Contact forces on a line: energy bounds for ABCD with masses 1 : 4 : 2 : 2

Particles on a continuous line, at zero total momentum, have H = Σpᵢ²/2mᵢ − Σgᵢⱼ δ(xᵢ − xⱼ), with ħ = 1, masses m_A = 1, m_B = 4, m_C = 2 and m_D = 2, and couplings g_AB = 3, g_AC = 2, g_AD = 0, g_BC = 0, g_BD = 1 and g_CD = 2. Bound the bottom E of the spectrum of ABCD, and test its stability.

Bounds given as decimals are rounded outwards (lower ones down, upper ones up), and decimal values of ε down. Percentages come from the printed numbers.

Pairs. If the kinetic energy is shared out as Σaᵢⱼpᵢⱼ², with pᵢⱼ conjugate to xᵢ − xⱼ, each attractive pair contributes at least −g²/4a. With μ the reduced mass, the naive a = 1/(6μ) drops the pairs' overall motion, and Hall and Post's a = (mᵢ + mⱼ)/(2μΣm) does not. Their optimized version also mixes spectators' momenta into each pᵢⱼ (particles are numbered alphabetically). Percentages are gaps to the best upper bound, relative to its size.
The attractive pairs AB, AC, BD and CD get a = (5/24, 1/4, 1/8, 1/6) and E ≥ −54/5 − 4 − 2 − 6 = −114/5 (148%), or a = (25/72, 1/4, 1/4, 2/9) and E ≥ −162/25 − 4 − 1 − 9/2 = −799/50 (74%). With p₁₂ = (p₁ − p₂)/2 − (53/390)p₃ − (3/13)p₄, p₁₃ = (p₁ − p₃)/2 + (13/150)p₂ − (101/600)p₄, p₂₄ = (p₂ − p₄)/2 + (73/251)p₁ − (7/502)p₃ and p₃₄ = (p₃ − p₄)/2 + (41/480)p₁ + (1/120)p₂, the shares can be a = (0.53762, 0.44498, 0.20412, 0.39786), rounded down, and E ≥ −10.171 (11%).

Orderings. Cut space into the orderings of the particles, and split each contact's g into shares y and y′ for the two orderings that meet there. In one ordering, give the particles numbers u that step up by y from left to right. Completing the squares |∂ᵢΨ + 2mᵢuᵢΨ|², with Σmu shifted to 0, absorbs those shares and leaves the energy ε = −2[Σmu² − (Σmu)²/Σm], so E ≥ min ε. One choice is y = g/2. Another is Barta's, 2mᵢuᵢ = −∂ᵢ ln ψ for ψ = exp(−Σκᵢⱼ|xᵢ − xⱼ|) with κ = μg, and then ε is ψ's local energy. Mirror images are counted together.
Here κ = 12/5 (AB), 4/3 (AC), 0 (AD), 0 (BC), 4/3 (BD) and 2 (CD).
ordering | ε for y = g/2 | 2mu from ψ | its ε
ABCD | −76/9 | −56/15, 16/15, −2/3, 10/3 | −10
ABDC | −118/9 | −56/15, 16/15, −2/3, 10/3 | −10
ACBD | −3 | −56/15, −2/3, 16/15, 10/3 | −10
ACDB | −118/9 | −56/15, −2/3, 2/3, 56/15 | −134/15
ADBC | −1 | −56/15, −10/3, 56/15, 10/3 | −214/15
ADCB | −4 | −56/15, −10/3, 10/3, 56/15 | −214/15
BACD | −38 | −56/15, 16/15, −2/3, 10/3 | −26/5
BADC | −166/9 | −56/15, 16/15, −2/3, 10/3 | −26/5
BCAD | −4 | −56/15, −10/3, 56/15, 10/3 | −214/15
BDAC | −6 | −56/15, −2/3, 16/15, 10/3 | −26/5
CABD | −214/9 | −10/3, −16/15, 16/15, 10/3 | −94/15
CBAD | −9 | −10/3, −56/15, 56/15, 10/3 | −214/15
Halving is limited by BACD, where u = (0, 3/2, 5/2, 7/2) and E ≥ −2[157/4 − (27/2)²/9] = −38 (313%). Barta's choice is limited by ADBC, and gives E ≥ −214/15 (55%).

Best shares. Maximizing min ε, with y + y′ ≥ g at each contact, is a convex problem, whose solution is rounded here. The last column compares its multipliers with the orderings' probabilities in the best one-term trial state, each rounded so that they add up to 1.
ordering | y | ε | probability
ABCD | 1.86, −0.21, 0.99 | −9.414 | 0.132 / 0.131
ABDC | 1.69, −0.05, 1.01 | −9.405 | 0.120 / 0.121
ACBD | 1.72, 0.21, 0.7 | −9.386 | 0.095 / 0.091
ACDB | 1.36, 0.64, 0.3 | −9.397 | 0.072 / 0.071
ADBC | 0.84, 1.05, 0.29 | −9.307 | 0.073 / 0.062
ADCB | 0.82, 1.36, −0.29 | −9.416 | 0.065 / 0.052
BACD | 1.14, −0.17, 0.82 | −9.323 | 0.079 / 0.105
BADC | 1.31, −0.7, 1.18 | −9.441 | 0.075 / 0.096
BCAD | −0.28, 2.17, −0.82 | −9.362 | 0.071 / 0.054
BDAC | 0.46, 0.7, 0.64 | −9.329 | 0.054 / 0.067
CABD | 0.28, 1.09, 0.54 | −9.370 | 0.081 / 0.086
CBAD | 0.28, 1.91, −0.84 | −9.483 | 0.083 / 0.064
So E ≥ −9.483, and with six decimals in y, E ≥ −9.390 (2.1%, 0.1 s).

Upper bounds. The state exp(−Σ c × gap between neighbours) is continuous if each rate c depends only on the two groups that the gap separates, and an ordering then has weight Π1/c, as does its mirror image.
Barta's ψ has c = 56/15 (A|BCD), 56/15 (B|ACD), 10/3 (C|ABD), 10/3 (D|ABC), 8/3 (AB|CD), 22/5 (AC|BD) and 106/15 (AD|BC), and the weighted mean of its ε gives E ≤ −8.847. Rates (3.5, 4.4, 3.7, 3.4, 3.4, 4.9, 6.6) give −9.100, and a sum of six such terms gives −9.200 (7.0 s).

Result. The same method bounds the fragments, whose energies are the break-up thresholds. For the whole cluster, −9.390 ≤ E ≤ −9.200. The thresholds obey E(ABC) ≥ −5.708, E(CD) + E(AB) ≥ −5.600, E(ABD) ≥ −4.307 and E(ACD) ≥ −3.480, and the rest are no lower than the last, so ABCD is stable by at least 3.4.